Finite-size gap criteria for a 6-state chain with a matrix-product ground state

On an infinite chain with the states |0⟩, |1⟩, |2⟩, |3⟩, |4⟩, |5⟩, Ω has amplitudes ⋯A(s₁)A(s₂)⋯, where
A(0) = [[0,0,0], [1,0,0], [0,−1,0]]
A(1) = [[0,0,1], [0,0,0], [0,0,0]]
A(2) = [[1,0,0], [0,0,0], [0,0,−1]]
A(3) = [[0,1,0], [0,0,0], [0,0,0]]
A(4) = [[0,0,0], [0,0,1], [0,0,0]]
A(5) = [[0,0,0], [0,0,1], [1,0,0]]
In H = Σhᵢ, each h projects 2 adjacent sites on the kernel of their density matrix in Ω. Bound the bulk gap Δ.

All bounds are rounded outwards (lower ones down, upper ones up). The percentage width comes from the printed bounds, as does the percentage after “at least”, which is rounded down.

The entries of A(s₁)A(s₂) give the 2-site states that occur in Ω:
(1,1): |15⟩ + |22⟩ + |30⟩
(1,2): −|10⟩ + |23⟩
(1,3): −|12⟩ + |21⟩ + |34⟩ + |35⟩
(2,1): |02⟩ + |45⟩ + |55⟩
(2,2): |03⟩ − |40⟩ − |50⟩
(2,3): |01⟩ − |42⟩ − |52⟩
(3,1): −|00⟩ − |25⟩ + |52⟩
(3,2): |20⟩ + |53⟩
(3,3): −|04⟩ − |05⟩ + |22⟩ + |51⟩
They span 9 of 36 dimensions. Products of length 2 span all 3×3 matrices and 3 sites have exactly 9 zero-energy states. So on any longer stretch those differ only by their end indices, and Ω is the infinite chain's only one. The range of h is the orthogonal complement, spanned by these orthogonal vectors (squared norms in brackets):
φ₁ = |11⟩ (1); φ₂ = |13⟩ (1); φ₃ = |14⟩ (1); φ₄ = |24⟩ (1); φ₅ = |31⟩ (1); φ₆ = |32⟩ (1); φ₇ = |33⟩ (1); φ₈ = |41⟩ (1); φ₉ = |43⟩ (1); φ₁₀ = |44⟩ (1); φ₁₁ = |54⟩ (1)
φ₁₂ = |00⟩ − |25⟩ (2); φ₁₃ = |01⟩ + |42⟩ (2); φ₁₄ = |00⟩ + |01⟩ + |25⟩ − |42⟩ + 2|52⟩ (8)
φ₁₅ = |02⟩ − |45⟩ (2); φ₁₆ = |02⟩ + |45⟩ − 2|55⟩ (6)
φ₁₇ = |03⟩ + |40⟩ (2); φ₁₈ = |03⟩ − |40⟩ + 2|50⟩ (6)
φ₁₉ = |04⟩ − |05⟩ (2); φ₂₀ = |15⟩ − |30⟩ (2); φ₂₁ = |04⟩ + |05⟩ + 2|51⟩ (6); φ₂₂ = 2|04⟩ + 2|05⟩ − 3|15⟩ + 6|22⟩ − 3|30⟩ − 2|51⟩ (66)
φ₂₃ = |10⟩ + |23⟩ (2)
φ₂₄ = |12⟩ + |21⟩ (2); φ₂₅ = |34⟩ − |35⟩ (2); φ₂₆ = |12⟩ − |21⟩ + |34⟩ + |35⟩ (4)
φ₂₇ = |20⟩ − |53⟩ (2)

H² is H plus anticommutators, and only those of overlapping terms can be negative. Projectors obey {h₁,h₂} ≥ −c(h₁ + h₂), where c² is the largest eigenvalue x < 1 of h₁h₂. Its distinct blocks with such an x above 0, with the inner products of the unnormalized vectors:
On the 46 states connected to |000⟩ h₁ and h₂ have ranks 31 and 31; x = 0.6067
On the 46 states connected to |002⟩ h₁ and h₂ have ranks 33 and 34; x = 0.4941
On the 56 states connected to |003⟩ h₁ and h₂ have ranks 38 and 39; x = 0.5332
On the 18 states connected to |020⟩ h₁ and h₂ have ranks 13 and 12; (x − 1)⁸(28512x⁴ − 24552x³ + 4926x² − 201x + 2) = 0; x = 0.5868
φ₁|0⟩, φ₆|0⟩, φ₂₄|3⟩, φ₂₅|3⟩, φ₂₆|3⟩ against |2⟩φ₂, |3⟩φ₉, |1⟩φ₂₃, |3⟩φ₂₇: [[0,0,1,0], [0,0,0,1], [1,0,1,0], [0,1,0,1], [−1,1,1,−1]]; (4x − 1)(x − 1)³ = 0; x = 1/4
So c ≤ 0.779: H² ≥ (1 − 2c)H has coefficient −0.558 and fails.

Finite-size criteria. Let εₘ be the least nonzero level of m consecutive terms. Here ε₃ ≥ 0.2074, so for weights wⱼ the translates of (Σwⱼhⱼ)² sum to at least ε₃(Σwⱼ)²H/3, by Cauchy–Schwarz. That sum counts the products of terms n apart with weight qₙ = Σwⱼwⱼ₊ₙ. Compared with q₁H², it lacks only products of commuting terms, which are ≥ 0, and h² = h bounds its excess.
Knabe's flat weights: w = (1, 1, 1), q = (3, 2, 1), so 2H² + H ≥ (3²/3)·0.2074H, which is empty unless ε₃ > 1/3.
Gosset and Mozgunov's j(m + 1 − j): w = (3, 4, 3), q = (34, 24, 9), so 24H² + 10H ≥ (10²/3)·0.2074H, which is empty unless ε₃ > 3/10.

The transfer map E(X) = ΣA(s)XA(s)ᵀ is [[1,1,1], [1,0,2], [1,1,1]] on X₁₁,X₂₂,X₃₃ and [[0,0,0], [−1,0,1], [0,0,−1]] on X₁₂,X₂₃,X₃₁ (likewise transposed). From (x + 1)³x⁵(x − 3) = 0 its top eigenvalue is λ = 3, with left eigenvector L = diag(4, 3, 5) and right R = diag(1, 1, 1). The next in modulus is −1, so the correlation length is 0.910.

Upper bound. Superpose, with phases zˣ = e^(ikx), the states in which site x has B in place of A, where B(0) = 3e₂₃ + 2e₃₁, B(1) = 0, B(2) = 2e₁₃, B(3) = −e₁₁, B(4) = e₃₃, B(5) = 4e₃₃ in matrix units eᵢⱼ. A term of H feels only the copies with B under it, and each φ with N ≠ 0 contributes:
φ | N = ⟨φ|BA + zAB⟩ | tr(N†LNR)/‖φ‖²
φ₃ | ze₁₃ | 4
φ₄ | −ze₃₃ | 5
φ₅ | −e₁₃ | 4
φ₆ | −e₁₁ | 4
φ₇ | −e₁₂ | 4
φ₁₀ | ze₂₃ | 3
φ₁₁ | ze₂₃ | 3
φ₁₂ | −2e₁₁ − 3e₂₂ + ze₃₃ | 24
φ₁₃ | e₃₃ | 5/2
φ₁₄ | 2e₁₁ − 3e₂₂ + (−5−3z)e₃₃ | 213/8 + (75/4) cos k
φ₁₅ | (−3−2z)e₂₃ + e₃₁ | 22 + 18 cos k
φ₁₆ | (−3−2z)e₂₃ − 5e₃₁ | 82/3 + 6 cos k
φ₁₇ | ze₂₁ + e₃₂ | 4
φ₁₈ | ze₂₁ − 5e₃₂ | 64/3
φ₁₉ | −3e₂₁ | 27/2
φ₂₀ | ze₁₃ | 2
φ₂₁ | 3e₂₁ | 9/2
φ₂₂ | (−12−9z)e₁₃ + 6e₂₁ | 168/11 + (144/11) cos k
φ₂₃ | ze₁₁ | 2
φ₂₇ | −2e₁₂ − ze₃₁ | 21/2
The sum 53477/264 + (2457/44) cos k, over λ²tr(LR) = 108, is the energy per site: 1.359 at k = π. Copies 0,1,2,3 sites apart overlap by 38/9, −37/54, 37/162, −37/486, and the Fourier sum of all overlaps is the squared norm per site, 113/18. So Δ ≤ 0.217. The single mode Σₓe^(ikx)(Oₓ − ⟨O⟩)Ω with O = |2⟩⟨1| and k = π gives 65/88. Optimizing B on 1, 2 sites (45, 270 parameters, 0.3 s) gives Δ ≤ 0.209, 0.1959 at k = π.

The lower bounds from each length follow, but no length makes a finite-size criterion positive. A semidefinite program also finds a γ for which H² − γH splits into positive m-term pieces and positive distant products, so Δ ≥ γ.
m | largest matrix | εₘ ≥ | unknowns in the program | γ | seconds
2 | 56 | 0.2210 | 41 | fails (≈ −0.15) | 0.1
3 | 399 | 0.2074 | 3601 | 0.1866 | 37

So 0.1866 ≤ Δ ≤ 0.1959, a width of 4.7% of the upper bound. The level ε₃ exceeds Δ by at least 5.8%.